Spectral gap of a quantum graph with 13 vertices and 21 wires

The wires are AB, AD, AK, BC, BF, CD, CF, CK, DE, DH, EF, EG, EH, GI, GJ, GL, HJ, HK, IL, IM, JL of length 1. The Hamiltonian is −d²/dx², with ψ continuous and outgoing slopes that add up to zero at each vertex, so λ₁ = 0. Bound the gap λ₂. Does an extra wire raise it or lower it?

Bounds are rounded outwards (lower ones down, upper ones up). Percentages and ratios come from the printed bounds.

Cutting IM disconnects the graph, so rearrangement compares it only with an interval of the same length 21 (Nicaise): λ₂ ≥ π²/441 ≥ 0.0223.

From above, take ψ linear on each wire, with A = −5, B = −6, C = −5, D = −4, E = −1, F = −5, G = 6, H = −1, I = 10, J = 5, K = −4, L = 8, M = 11.

wire | ℓ | ∫ψ′² | ∫ψ | ∫ψ²
AB | 1 | 1 | −11/2 | 91/3
AD | 1 | 1 | −9/2 | 61/3
AK | 1 | 1 | −9/2 | 61/3
BC | 1 | 1 | −11/2 | 91/3
BF | 1 | 1 | −11/2 | 91/3
CD | 1 | 1 | −9/2 | 61/3
CF | 1 | 0 | −5 | 25
CK | 1 | 1 | −9/2 | 61/3
DE | 1 | 9 | −5/2 | 7
DH | 1 | 9 | −5/2 | 7
EF | 1 | 16 | −3 | 31/3
EG | 1 | 49 | 5/2 | 31/3
EH | 1 | 0 | −1 | 1
GI | 1 | 16 | 8 | 196/3
GJ | 1 | 1 | 11/2 | 91/3
GL | 1 | 4 | 7 | 148/3
HJ | 1 | 36 | 2 | 7
HK | 1 | 9 | −5/2 | 7
IL | 1 | 4 | 9 | 244/3
IM | 1 | 1 | 21/2 | 331/3
JL | 1 | 9 | 13/2 | 43
all | 21 | 170 | 0 | 1880/3

Its mean is zero, so λ₂ ≤ 170/(1880/3) = 51/188 ≤ 0.2713.

On all such functions, ∫ψ′² − 0.24∫ψ² has the diagonal (2.76, 2.76, 3.68, 3.68, 3.68, 2.76, 3.68, 3.68, 2.76, 2.76, 2.76, 2.76, 0.92) and the off-diagonals −1.04 for ℓ = 1. Of its pivots 2.76, 2.37, 3.22, 2.77, 3.29, 0.886, 3.16, 1.62, 2.37, 1.21, −10.6, 1.03, 0.118, one is negative, so these functions' gap exceeds 0.24. The rest of a general ψ vanishes at the vertices, adds its energy without a cross term, and costs at least π². By Cauchy–Schwarz, 1/λ₂ ≤ 1/0.24 + 1/π², so λ₂ ≥ 0.2343. Dividing the wires into equal elements, the same two arguments give:

length | nodes | lower | upper | width/upper | time
1 | 13 | 0.2592 | 0.2663 | 2.7% | 1 ms
1/2 | 34 | 0.2602 | 0.2620 | 0.69% | 2 ms
1/4 | 76 | 0.26043 | 0.26087 | 0.17% | 8 ms
1/8 | 160 | 0.26049 | 0.26061 | 0.046% | 20 ms

On a wire of length ℓ, a solution of energy k² is fixed by its end values, which allows an exact count. The number of levels below k² is Σ⌊kℓ/π⌋ plus the number of negative Gaussian pivots of the vertex matrix with diagonal Σ cot kℓ and off-diagonals −1/sin kℓ.

Here every kℓ is below π, so only the pivots count.

k | pivots, A to M | count
0.5104 | 5.36, 4.58, 6.23, 5.31, 6.35, 1.53, 6.02, 2.52, 4.50, 1.38, −59.8, 1.73, 4.1×10⁻⁵ | 1
0.51041 | 5.36, 4.58, 6.23, 5.31, 6.35, 1.53, 6.02, 2.52, 4.50, 1.38, −59.8, 1.73, −6.5×10⁻⁵ | 2

The count alone gives 0.260508 ≤ λ₂ ≤ 0.260519, and its lower bound is 12 times the first one.

An extra wire adds both a connection and some length. The same count is repeated for four of the 78 pairs of vertices, starting where the trial ψ differs most.

added | ℓ | trial ψ at its vertices | new λ₂ ≥ | new λ₂ ≤ | change of midpoint
BM | 1 | −6, 11 | 0.43306 | 0.43307 | +66%
BM | 3 | −6, 11 | 0.33488 | 0.33489 | +29%
BM | 8 | −6, 11 | 0.13668 | 0.13669 | −48%
BJ | 1 | −6, 5 | 0.35600 | 0.35601 | +37%
BJ | 3 | −6, 5 | 0.29805 | 0.29806 | +14%
BJ | 8 | −6, 5 | 0.17454 | 0.17455 | −33%
IJ | 1 | 10, 5 | 0.25603 | 0.25604 | −1.7%
IJ | 3 | 10, 5 | 0.21108 | 0.21109 | −19%
IJ | 8 | 10, 5 | 0.12021 | 0.12022 | −54%
BF | 1 | −6, −5 | 0.25133 | 0.25134 | −3.5%
BF | 3 | −6, −5 | 0.22728 | 0.22729 | −13%
BF | 8 | −6, −5 | 0.13323 | 0.13324 | −49%

Among these, the largest rise is 66%, for BM of length 1, and the largest fall is 54%, for IJ of length 8.